17 + 5 unequal charges on the sphere S² with the Coulomb repulsion 1/r

22 classical particles lie on the unit sphere in ℝ³: 17 of kind A with charge q = 1 and 5 of kind B with charge q = 2. A pair at chord distance r has the energy qq′ times 1/r. Enclose the lowest total energy E₀.

Bounds are rounded outwards (lower ones down, upper ones up). Unless stated otherwise, gaps come from the printed bounds.

With t = x·y = 1 − r²/2, two unit charges have f(t) = 1/(2 − 2t)^(1/2). The zonal polynomials of S² are P₁ = t, P₂ = (3t² − 1)/2, P₃ = (5t³ − 3t)/2, P₄ = (35t⁴ − 30t² + 3)/8, … By the addition theorem, Σ_ij z_i z_j P_k(t_ij) ≥ 0 for any weights z.

First take z = q. Then any h = Σ c_k P_k ≤ f with c₁, c₂, … ≥ 0 gives E₀ ≥ [729c₀ − 37h(1)]/2, as Σq = 27 and Σq² = 37. That is the Delsarte–Yudin problem for M = 729/37 ≈ 19.703 equal particles. If their low multipoles vanished, a particle's partners would have Σ t^j = M⟨t^j⟩ − 1, with the uniform average ⟨t^j⟩, that is −1, 5.5676, −1, 2.9405, −1, 1.8147, … The best h of degree m touches f at the nodes t of their Gauss or Radau rule, with weights w, and proves 18.5 Σ w f. The table uses the unrounded t and w.
m | t (w) | f(t) | lower bound
1 | −0.053 (18.7) | 0.6889 | 238.3
2 | −1 (4.63), 0.258 (14.07) | 0.5000, 0.8209 | 256.5
3 | −0.607 (9.18), 0.479 (9.53) | 0.5578, 0.9800 | 267.42
4 | −1 (2), −0.349 (9.3), 0.574 (7.4) | 0.5000, 0.6089, 1.083 | 271.52
5 | −0.802 (4.83), −0.111 (7.95), 0.632 (5.93) | 0.5268, 0.6710, 1.166 | 273.55
6 | −1 (0.97), −0.659 (5.31), −0.008 (7.01), 0.650 (5.42) | 0.5000, 0.5490, 0.7044, 1.196 | 274.03

A single h touches f at the same t for all pairs, whatever their charges. Instead give pairs of the kinds a and b their own h_ab = c_ab + Σ G_k[a, b] P_k ≤ f. If the matrices G_k are positive semidefinite, each multipole term T_k = ½ Σ_ij q_i q_j G_k[a_i, a_j] P_k(t_ij) is nonnegative, and E is a constant plus Σ_pairs qq′(f − h_ab) + Σ T_k. A certificate of degree 4, checked in interval arithmetic, is
h_AA = 0.8504 + 0.597 P₁ + 0.371 P₂ + 0.205 P₃ + 0.08 P₄
h_AB = 0.8436 + 0.564 P₁ + 0.329 P₂ + 0.161 P₃ + 0.052 P₄
h_BB = 0.8339 + 0.533 P₁ + 0.292 P₂ + 0.127 P₃ + 0.034 P₄
The G_k pass an exact positivity test, with determinants 0.00011, 9.1×10⁻⁵, 0.00011, 1.6×10⁻⁵. The constant is qq′c_ab for each pair, less ½q² Σ_k G_k[a, a] for each particle:
E₀ ≥ 136 × 0.8504 + 170 × 0.8436 + 40 × 0.8339 − 8.5 × 1.253 − 10 × 0.986 = 271.9119.

Semidefinite programs give the best certificates. The middle columns are the dual optimum's nearest shell with at least 0.05 partners, as t (partners), and are uncertified.
degree | A around A | A around B | B around B | lower bound | seconds
1 | −0.025 (16) | −0.064 (17) | −0.106 (4) | 238.4 | 0.08
2 | 0.298 (12.44) | 0.242 (12.04) | 0.182 (3.45) | 256.6 | 0.1
4 | 0.63 (6.53) | 0.546 (6.2) | 0.452 (2.12) | 271.97 | 0.2
6 | 0.731 (3.99) | 0.611 (5.64) | 0.471 (1.32) | 274.935 | 0.3
8 | 0.732 (3.37) | 0.634 (6.39) | −0.1 (3.15) | 275.176 | 0.4
13 | 0.735 (3.29) | 0.634 (6.43) | −0.069 (2.99) | 275.198 | 0.7
22 | 0.735 (3.28) | 0.634 (6.42) | −0.071 (3.01) | 275.199 | 1.6

The best of 800 numerical descents (point group C1) has its nearest pairs in these ranges (up to four in a row).
pairs | t (partners) | energy of all such pairs
A around A | 0.79 to 0.66 (3.76), 0.56 to 0.48 (0.47), 0.35 to −0.01 (4.71), −0.09 to −0.27 (1.65) | 114.2592
A around B | 0.68 to 0.59 (4.4), 0.2 to −0.03 (4.4), −0.11 to −0.12 (0.4), −0.28 to −0.9 (7.2) | 129.7002
B around B | 0.54 to 0.51 (1.6), −0.04 (0.4), −0.12 to −0.17 (1.2), −0.65 (0.4) | 31.3932
So 275.199 ≤ E₀ ≤ 275.353. Relative to the correlation energy (the 70.65 saved over random positions), the gap is 1.9% with a single h of degree 6, and with matrices 52% at degree 1, 27% at 2, 4.8% at 4, 0.59% at 6, 0.25% at 8, 0.22% at 13 and 0.22% at 22.

From unrounded values, the last gap comes from f − h on AA pairs (30%), f − h on BB pairs (15%), T₇ (8%), T₈ (8%) and other terms, each no larger (39% in all). In the degree-22 certificate, the top eigenvectors of G₁, G₂, …, times the charges, weight a B 1.84, 1.68, 1.47, 1.2, 0.86, 0.42, −0.26 times as much as an A, against the charge ratio 2.